Binary alloy on the close-packed bilayer, with V₁, V₁′, V₂, W₁ and W₂

The infinite close-packed bilayer consists of the integer points (x, y, z) with z = 0 or 1 and x − y ≡ z mod 3, with metric R² = x² + xy + y² + 2z². Each site has an occupation n = 0 or 1, and H = Σ V nᵢnⱼ + Σ W nᵢnⱼnₖ, counting each pair once, with couplings labelled by symmetry class. A solute atom has n = 1, and a host atom n = 0. W₁ acts on every image of the equilateral triangle (0,0,0), (1,1,0), (−1,2,0) (1 per site). W₂ acts on every image of the equilateral triangle (0,0,0), (1,1,0), (1,0,1) (3 per site).

class | R² | example | pairs per site
1 | 3 | (0,0,0) to (1,1,0), Δz = 0 | 3
1′ | 3 | (0,0,0) to (1,0,1), Δz = ±1 | 3/2
2 | 6 | (0,0,0) to (0,2,1) | 3/2

Bound the least energy per site E₀ at each concentration θ from 0 to 1, for (V₁, V₁′, V₂, W₁, W₂) = (8, 7, −7, 4, 2), (10, 10, 7, −1, 4), (3, −2, 1, 2, 1), (6, 6, 1, −1, −3) and (3, 2, 1, −1, 1).

With spatial averages θ = ⟨n⟩, P = ⟨nᵢnⱼ⟩ and T = ⟨nᵢnⱼnₖ⟩, the energy per site is E = 3V₁P₁ + (3/2)V₁′P₁′ + (3/2)V₂P₂ + W₁T₁ + 3W₂T₂. An inequality that holds in every state of a small cluster can be averaged over all the cluster's symmetry images. That makes it a linear constraint on these moments in any configuration, periodic or not. Below, a, b, c, … are the values on a cluster's sites, in order, and brackets give the classes of their pairs. Coexisting domains of two structures attain the chord between their points (θ, E). Kanamori's method proves a chord to be E₀ by writing E minus the chord as a sum of nonnegative terms.

For (8, 7, −7, 4, 2), E = 24P₁ + (21/2)P₁′ − (21/2)P₂ + 4T₁ + 6T₂. A search of periodic cells suggests these structures, with moments (θ, P₁, P₁′, P₂, T₁, T₂):
I: the pure host; (0, 0, 0, 0, 0, 0); E = 0
II: solute atoms only at (0,0,0), (0,2,1), with periods (2,2,0), (−2,4,0) (8-site cell); (1/4, 0, 0, 1/4, 0, 0); E = −21/8
III: solute atoms only where x + y ≡ 0 mod 2 (4-site cell); (1/2, 1/6, 1/6, 1/2, 0, 0); E = 1/2
IV: host atoms only at (0,0,0), (0,2,1), with periods (2,2,0), (−2,4,0) (8-site cell); (3/4, 1/2, 1/2, 3/4, 1/4, 1/4); E = 95/8
V: the pure solute; (1, 1, 1, 1, 1, 1); E = 34

On the pair a (0,0,0), b (0,2,1) [in class 2], L₁ = ⟨b(1−a)⟩ = θ − P₂ ≥ 0.
Chord I–II is exact, as E + (21/2)θ = (21/2)L₁ + 24P₁ + (21/2)P₁′ + 4T₁ + 6T₂ ≥ 0.
On the right triangle a (0,0,0), b (1,1,0), c (0,2,1) [ab in class 1; bc in 1′; ac in 2], the integer N = a+b−c has ⟨N⟩ = θ and ⟨N²⟩ = 3θ + 2P₁ − 2P₁′ − 2P₂, so N(N−1) ≥ 0 gives L₂ = θ + P₁ − P₁′ − P₂ ≥ 0.
On the regular tetrahedron a (2,−1,0), b (0,0,0), c (1,1,0), d (1,0,1) [ab, ac, bc in 1; ad, bd, cd in 1′], N = a+b+c+d has ⟨N⟩ = 4θ and ⟨N²⟩ = 4θ + 6P₁ + 6P₁′, so (N−1)(N−2) ≥ 0 gives L₃ = 1 − 4θ + 3P₁ + 3P₁′ ≥ 0.
Chord II–III is exact, as E − ((25/2)θ − 23/4) = (15/4)L₁ + (27/4)L₂ + (23/4)L₃ + 4T₁ + 6T₂ ≥ 0.
On (0,0,0), (1,1,0), (1,0,1) [ab in 1; ac, bc in 1′; abc in T₂], L₄ = ⟨(1−a)(1−b)(1−c)⟩ = 1 − 3θ + P₁ + 2P₁′ − T₂ ≥ 0.
On the regular tetrahedron a (2,−1,0), b (0,0,0), c (1,1,0), d (1,0,1) [ad, bd, cd in class 1′; abd, acd, bcd in T₂], L₅ = ⟨abcd + d(1−a)(1−b)(1−c)⟩ = θ − 3P₁′ + 3T₂ ≥ 0.
On the tetrahedron a (0,0,0), b (1,1,0), c (−1,2,0), d (1,0,1) [cd in class 2; abc in T₁; abd in T₂], L₆ = ⟨abc(1−d) + ad(1−b)(1−c) + d(1−a)(1−c)⟩ = θ − P₂ + T₁ − T₂ ≥ 0.
Chord III–IV is exact, as E − ((91/2)θ − 89/4) = (19/4)L₁ + (7/4)L₂ + (89/4)L₄ + (43/4)L₅ + 4L₆ ≥ 0.
On (0,0,0), (1,1,0) [in class 1], L₇ = ⟨(1−a)(1−b)⟩ = 1 − 2θ + P₁ ≥ 0.
On the sites of L₄, ⟨a(1−b)(1−c) + b(1−a)(1−c)⟩ = 2θ − 2P₁ − 2P₁′ + 2T₂, so L₈ = θ − P₁ − P₁′ + T₂ ≥ 0.
Chord IV–V is exact, as E − ((177/2)θ − 109/2) = (13/2)L₁ + (41/2)L₄ + 4L₆ + 34L₇ + (61/2)L₈ ≥ 0.

The formation energies E − 34θ are −89/8 (II), −33/2 (III) and −109/8 (IV). A linear program at fixed θ also bounds E₀, starting from the range that the one-site moment leaves each term alone (Fréchet's inequalities). The table gives its bound at the θ of II, III and IV as larger clusters are admitted, and the worst gap there, relative to the 27/4 by which III beats a random arrangement with the same θ, which has E = 29/4.

θ | 1/4 | 1/2 | 3/4 | gap
each term alone (Fréchet) | −21/8 | −21/4 | 95/8 | 85%
plus L on ≤ 3 sites | −21/8 | 0 | 95/8 | 7.4%
plus L on ≤ 4 sites | −21/8 | 1/2 | 95/8 | 0

For (10, 10, 7, −1, 4), E = 30P₁ + 15P₁′ + (21/2)P₂ − T₁ + 12T₂. The candidates are:
I: θ = 0, E = 0
VI: solute atoms only where 3x + z ≡ 0 mod 9 (6-site cell); (1/6, 0, 0, 0, 0, 0); E = 0
VII: solute atoms only at (0,0,0), (1,0,1), with periods (2,2,0), (−2,4,0) (8-site cell); (1/4, 0, 1/12, 0, 0, 0); E = 5/4
VIII: solute atoms only where y ≡ 0 mod 3 (6-site cell); (1/3, 0, 1/9, 1/9, 0, 0); E = 17/6
IX: solute atoms only where y + 2z ≡ 0, 1 mod 4 (8-site cell); (1/2, 1/6, 1/6, 1/3, 0, 0); E = 11
X: host atoms only where y ≡ 0 mod 3 (6-site cell); (2/3, 1/3, 4/9, 4/9, 0, 2/9); E = 24
XI: host atoms only where y + 2z ≡ 0 mod 4 (8-site cell); (3/4, 1/2, 1/2, 2/3, 1/4, 1/4); E = 129/4
XII: host atoms only where 3x + z ≡ 0 mod 9 (6-site cell); (5/6, 2/3, 2/3, 2/3, 1/2, 1/2); E = 85/2
V: θ = 1, E = 133/2

On (0,0,0), (1,1,0), (−1,2,0) [all pairs in class 1; abc in T₁], ⟨ab(1−c) + ac(1−b) + bc(1−a)⟩ = 3P₁ − 3T₁, so L₉ = P₁ − T₁ ≥ 0.
Chord I–VI is exact, as E = L₉ + 29P₁ + 15P₁′ + (21/2)P₂ + 12T₂ ≥ 0.
On the regular octahedron a (0,0,0), b (1,1,0), c (−1,2,0), d (1,0,1), e (−1,1,1), f (0,2,1) [ab, ac, bc, de, df, ef in 1; ad, ae, bd, bf, ce, cf in 1′; af, be, cd in 2], N = a+b+c+d+e+f has ⟨N⟩ = 6θ and ⟨N²⟩ = 6θ + 12P₁ + 12P₁′ + 6P₂, so (N−1)(N−2) ≥ 0 gives L₁₀ = 1 − 6θ + 6P₁ + 6P₁′ + 3P₂ ≥ 0.
Chord VI–VII is exact, as E − (15θ − 5/2) = L₉ + (5/2)L₁₀ + 14P₁ + 3P₂ + 12T₂ ≥ 0.
Chord VII–VIII is exact, as E − (19θ − 7/2) = 2L₅ + L₉ + (7/2)L₁₀ + 8P₁ + 6T₂ ≥ 0.
On the sites of L₉, L₁₁ = ⟨(1−a)(1−b)(1−c)⟩ = 1 − 3θ + 3P₁ − T₁ ≥ 0.
On the sites of L₁₀, N = a+b+c+d+e+f has ⟨N⟩ = 6θ and ⟨N²⟩ = 6θ + 12P₁ + 12P₁′ + 6P₂, so (N−2)(N−3) ≥ 0 gives L₁₂ = 1 − 4θ + 2P₁ + 2P₁′ + P₂ ≥ 0.
Chord VIII–IX is exact, as E − (49θ − 27/2) = 2L₅ + 3L₁₁ + (21/2)L₁₂ + 2T₁ + 6T₂ ≥ 0.
On the sites of L₁₀, N = a+b+c+d+e+f has ⟨N⟩ = 6θ and ⟨N²⟩ = 6θ + 12P₁ + 12P₁′ + 6P₂, so (N−3)(N−4) ≥ 0 gives L₁₃ = 2 − 6θ + 2P₁ + 2P₁′ + P₂ ≥ 0.
Chord IX–X is exact, as E − (78θ − 28) = 6L₄ + 6L₅ + L₁₁ + (21/2)L₁₃ ≥ 0.
On the sites of L₁₀, N = a+b+c+d+e+f has ⟨N⟩ = 6θ and ⟨N²⟩ = 6θ + 12P₁ + 12P₁′ + 6P₂, so (N−4)(N−5) ≥ 0 gives L₁₄ = 10 − 24θ + 6P₁ + 6P₁′ + 3P₂ ≥ 0.
Chord X–XI is exact, as E − (99θ − 42) = 6L₄ + 6L₅ + L₁₁ + (7/2)L₁₄ ≥ 0.
Chord XI–XII is exact, as E − (123θ − 60) = 6L₄ + 18L₇ + 18L₈ + L₁₁ + (7/2)L₁₄ ≥ 0.
On the sites of L₁, L₁₅ = ⟨(1−a)(1−b)⟩ = 1 − 2θ + P₂ ≥ 0.
Chord XII–V is exact, as E − (144θ − 155/2) = 27L₄ + 39L₇ + 39L₈ + L₁₁ + (21/2)L₁₅ ≥ 0.
The formation energies E − (133/2)θ are −133/12 (VI), −123/8 (VII), −58/3 (VIII), −89/4 (IX), −61/3 (X), −141/8 (XI) and −155/12 (XII). At θ = 1/2 the linear program's bound, with Fréchet's inequalities always kept, drops from 11 to 10 without L₅ and 32/3 without L₁₁. No other single L matters there.

For (3, −2, 1, 2, 1), E = 9P₁ − 3P₁′ + (3/2)P₂ + 2T₁ + 3T₂. The candidates are:
I: θ = 0, E = 0
VII: θ = 1/4, E = −1/4
VIII: θ = 1/3, E = −1/6
XIII: solute atoms only where x + y + z ≡ 0 mod 2 (4-site cell); (1/2, 1/6, 1/3, 0, 0, 1/6); E = 1
X: θ = 2/3, E = 3
XII: θ = 5/6, E = 15/2
V: θ = 1, E = 25/2

Chord I–VII is exact, as E + θ = L₅ + 9P₁ + (3/2)P₂ + 2T₁ ≥ 0.
On (0,0,0), (1,1,0), (1,0,1) [ab in class 1; abc in T₂], L₁₆ = ⟨ab(1−c)⟩ = P₁ − T₂ ≥ 0.
Chord VII–VIII is exact, as E − (θ − 1/2) = 2L₅ + (1/2)L₁₀ + 3L₁₆ + 3P₁ + 2T₁ ≥ 0.
Chord VIII–XIII is exact, as E − (7θ − 5/2) = 2L₅ + L₁₁ + (3/2)L₁₂ + 3L₁₆ + 3T₁ ≥ 0.
On (0,0,0), (1,1,0), (1,0,1) [ac, bc in class 1′; abc in T₂], L₁₇ = ⟨c(1−a)(1−b)⟩ = θ − 2P₁′ + T₂ ≥ 0.
Chord XIII–X is exact, as E − (12θ − 5) = 2L₁₁ + (3/2)L₁₃ + 3L₁₇ + 4T₁ ≥ 0.
On the sites of L₉, ⟨a(1−b)(1−c) + b(1−a)(1−c) + c(1−a)(1−b)⟩ = 3θ − 6P₁ + 3T₁, so L₁₈ = θ − 2P₁ + T₁ ≥ 0.
Chord X–XII is exact, as E − (27θ − 15) = 10L₇ + (1/2)L₁₄ + 3L₁₇ + 2L₁₈ ≥ 0.
Chord XII–V is exact, as E − (30θ − 35/2) = 16L₇ + 3L₈ + (3/2)L₁₅ + 2L₁₈ ≥ 0.
The formation energies E − (25/2)θ are −27/8 (VII), −13/3 (VIII), −21/4 (XIII), −16/3 (X) and −35/12 (XII). At θ = 2/3 the linear program's bound drops from 3 to 17/6 without L₁₇. No other single L matters there.

For (6, 6, 1, −1, −3), E = 18P₁ + 9P₁′ + (3/2)P₂ − T₁ − 9T₂. The candidates are:
I: θ = 0, E = 0
VI: θ = 1/6, E = 0
XIV: solute atoms only where y + 2z ≡ 0 mod 4 (8-site cell); (1/4, 0, 0, 1/6, 0, 0); E = 1/4
VIII: θ = 1/3, E = 7/6
XIII: θ = 1/2, E = 9/2
X: θ = 2/3, E = 26/3
XV: host atoms only at (0,0,0), (1,0,1), with periods (2,2,0), (−2,4,0) (8-site cell); (3/4, 1/2, 7/12, 1/2, 1/4, 5/12); E = 11
V: θ = 1, E = 37/2

Chord I–VI is exact, as E = L₉ + 9L₁₆ + 8P₁ + 9P₁′ + (3/2)P₂ ≥ 0.
Chord VI–XIV is exact, as E − (3θ − 1/2) = L₉ + (1/2)L₁₀ + 9L₁₆ + 5P₁ + 6P₁′ ≥ 0.
On the regular tetrahedron a (2,−1,0), b (0,0,0), c (1,1,0), d (1,0,1) [ab, ac, bc in 1; ad, bd, cd in 1′; abd, acd, bcd in T₂], L₁₉ = ⟨abc(1−d) + (1−a)(1−b)(1−c)(1−d)⟩ = 1 − 4θ + 3P₁ + 3P₁′ − 3T₂ ≥ 0.
Chord XIV–VIII is exact, as E − (11θ − 5/2) = (5/3)L₃ + L₉ + (1/2)L₁₀ + 8L₁₆ + (1/3)L₁₉ ≥ 0.
Chord VIII–XIII is exact, as E − (20θ − 11/2) = 2L₁₁ + (3/2)L₁₂ + 3L₁₆ + 2L₁₉ + T₁ ≥ 0.
Chord XIII–X is exact, as E − (25θ − 8) = L₁₁ + (3/2)L₁₃ + 3L₁₇ + 4L₁₉ ≥ 0.
Chord X–XV is exact, as E − (28θ − 10) = L₁₁ + (1/2)L₁₄ + 3L₁₇ + 4L₁₉ ≥ 0.
Chord XV–V is exact, as E − (30θ − 23/2) = 6L₇ + L₁₁ + (3/2)L₁₅ + 3L₁₉ ≥ 0.
The formation energies E − (37/2)θ are −37/12 (VI), −35/8 (XIV), −5 (VIII), −19/4 (XIII), −11/3 (X) and −23/8 (XV). At θ = 1/3 the linear program's bound drops from 7/6 to 1 without L₁₆ and 19/18 without L₁₉. No other single L matters there.

For (3, 2, 1, −1, 1), E = 9P₁ + 3P₁′ + (3/2)P₂ − T₁ + 3T₂. The candidates are:
I: θ = 0, E = 0
VI: θ = 1/6, E = 0
VIII: θ = 1/3, E = 1/2
IX: θ = 1/2, E = 5/2
X: θ = 2/3, E = 17/3
XI: θ = 3/4, E = 15/2
XII: θ = 5/6, E = 10
V: θ = 1, E = 31/2

Chord I–VI is exact, as E = L₉ + 8P₁ + 3P₁′ + (3/2)P₂ + 3T₂ ≥ 0.
Chord VI–VIII is exact, as E − (3θ − 1/2) = L₉ + (1/2)L₁₀ + 5P₁ + 3T₂ ≥ 0.
Chord VIII–IX is exact, as E − (12θ − 7/2) = 2L₁₁ + (3/2)L₁₂ + T₁ + 3T₂ ≥ 0.
Chord IX–X is exact, as E − (19θ − 7) = 3L₄ + 2L₅ + L₁₁ + (3/2)L₁₃ ≥ 0.
Chord X–XI is exact, as E − (22θ − 9) = 3L₄ + 2L₅ + L₁₁ + (1/2)L₁₄ ≥ 0.
Chord XI–XII is exact, as E − (30θ − 15) = 3L₄ + 6L₇ + 6L₈ + L₁₁ + (1/2)L₁₄ ≥ 0.
Chord XII–V is exact, as E − (33θ − 35/2) = 6L₄ + 9L₇ + 9L₈ + L₁₁ + (3/2)L₁₅ ≥ 0.
The formation energies E − (31/2)θ are −31/12 (VI), −14/3 (VIII), −21/4 (IX), −14/3 (X), −33/8 (XI) and −35/12 (XII). At θ = 1/2 the linear program's bound drops from 5/2 to 7/3 without L₁₁. No other single L matters there.

The searches whose results were kept took 1 s.